Two bosons on a ring with a lattice of four wells

Two bosons (ħ = m = 1) move in the continuum on a ring of circumference 16, with −8 ≤ x ≤ 8, in the potential v(x) = −0.2 cos(πx/2). They have the softened dipolar repulsion w(r) = 1/(r² + 0.5625)^(3/2) along the chord r = (16/π)|sin(πΔx/16)|. E is the lowest level without flux. What does a flux Φ of half a quantum do?

Bounds, including those on w and one-particle levels, are rounded outwards (lower ones down, upper ones up). Gaps come from the printed numbers.

The lowest one-particle levels are:
Φ | orbital | free wavenumber | energy to first order in v | certified at least
0 | 1 | 0 | 0 + 0 | −0.0161
0 | 2, 3 | ±(1/8)π | 0.0771 + 0 ± 0 | 0.0560, 0.0560
0 | 4, 5 | ±(1/4)π | 0.3084 + 0 ± 0.1000 | 0.2045, 0.4042
½ | 1, 2 | ±(1/16)π | 0.0193 + 0 ± 0 | 0.0022, 0.0022
Dropping w gives E ≥ −2 × 0.0161 = −0.0322, and w ≥ w(16/π) ≥ 0.007 raises that to −0.0252.

A preliminary trial state gives E ≤ 0.03. Bazley's inequality w ≥ P[P(w + c)⁻¹P]⁻¹P − c holds for any projection P and shift c > 0. If P keeps the orbital products with energy under the cutoff 0.03 + c, all others stay at or above 0.03, and a finite matrix gives the bound. For the orbitals (1,1) alone, ⟨w⟩ ≈ 0.232 would become 1/11.564 − 0.05 ≈ 0.036 at c = 0.05. The cutoff 0.08 keeps (1,1), (1,2) and (1,3), where 1/(w + 0.05) ≈ [[11.564, 0, 0], [0, 7.543, 0], [0, 0, 7.543]]. From unrounded entries and orbital energies, H becomes [[0.004, 0, 0], [0, 0.123, 0], [0, 0, 0.123]], which gives 0.004.

Rayleigh–Ritz gives upper bounds, and gaps are relative to w's effect, 0.0532.
c | cutoff | states | lower | upper | gap | time
0.05 | 0.08 | 3 | 0.004 | 0.201 | 370% | 50 ms
0.3 | 0.33 | 9 | 0.0188 | 0.0238 | 9.4% | 60 ms
1 | 1.03 | 23 | 0.02068 | 0.02162 | 1.8% | 60 ms
3 | 3.03 | 67 | 0.021005 | 0.021091 | 0.16% | 60 ms
10 | 10.03 | 215 | 0.0210348 | 0.0210374 | 0.0049% | 0.12 s
So 0.0210348 ≤ E ≤ 0.0210374.

The same method encloses the other state.
state | bound without w | main orbitals and weight | lower | upper | minus E
lowest level at Φ = ½ | 0.0044 | degenerate | 0.0566273 | 0.0566299 | [0.0355899, 0.0355951]
The flux raises the ground state by between 0.0355899 and 0.0355951.

Other repulsions give:
w | ground state at Φ = 0 | at Φ = ½ | shift
0.1/(r² + 0.5625)^(3/2) | [−0.01505, −0.01504] | [0.02128, 0.02129] | [0.03632, 0.03634]
0.25/(r² + 0.5625)^(3/2) | [−0.00209, −0.00208] | [0.03389, 0.03390] | [0.03597, 0.03599]
0.5/(r² + 0.5625)^(3/2) | [0.00884, 0.00885] | [0.04457, 0.04458] | [0.03572, 0.03574]
1.5/(r² + 0.5625)^(3/2) | [0.02987, 0.02988] | [0.06542, 0.06543] | [0.03554, 0.03556]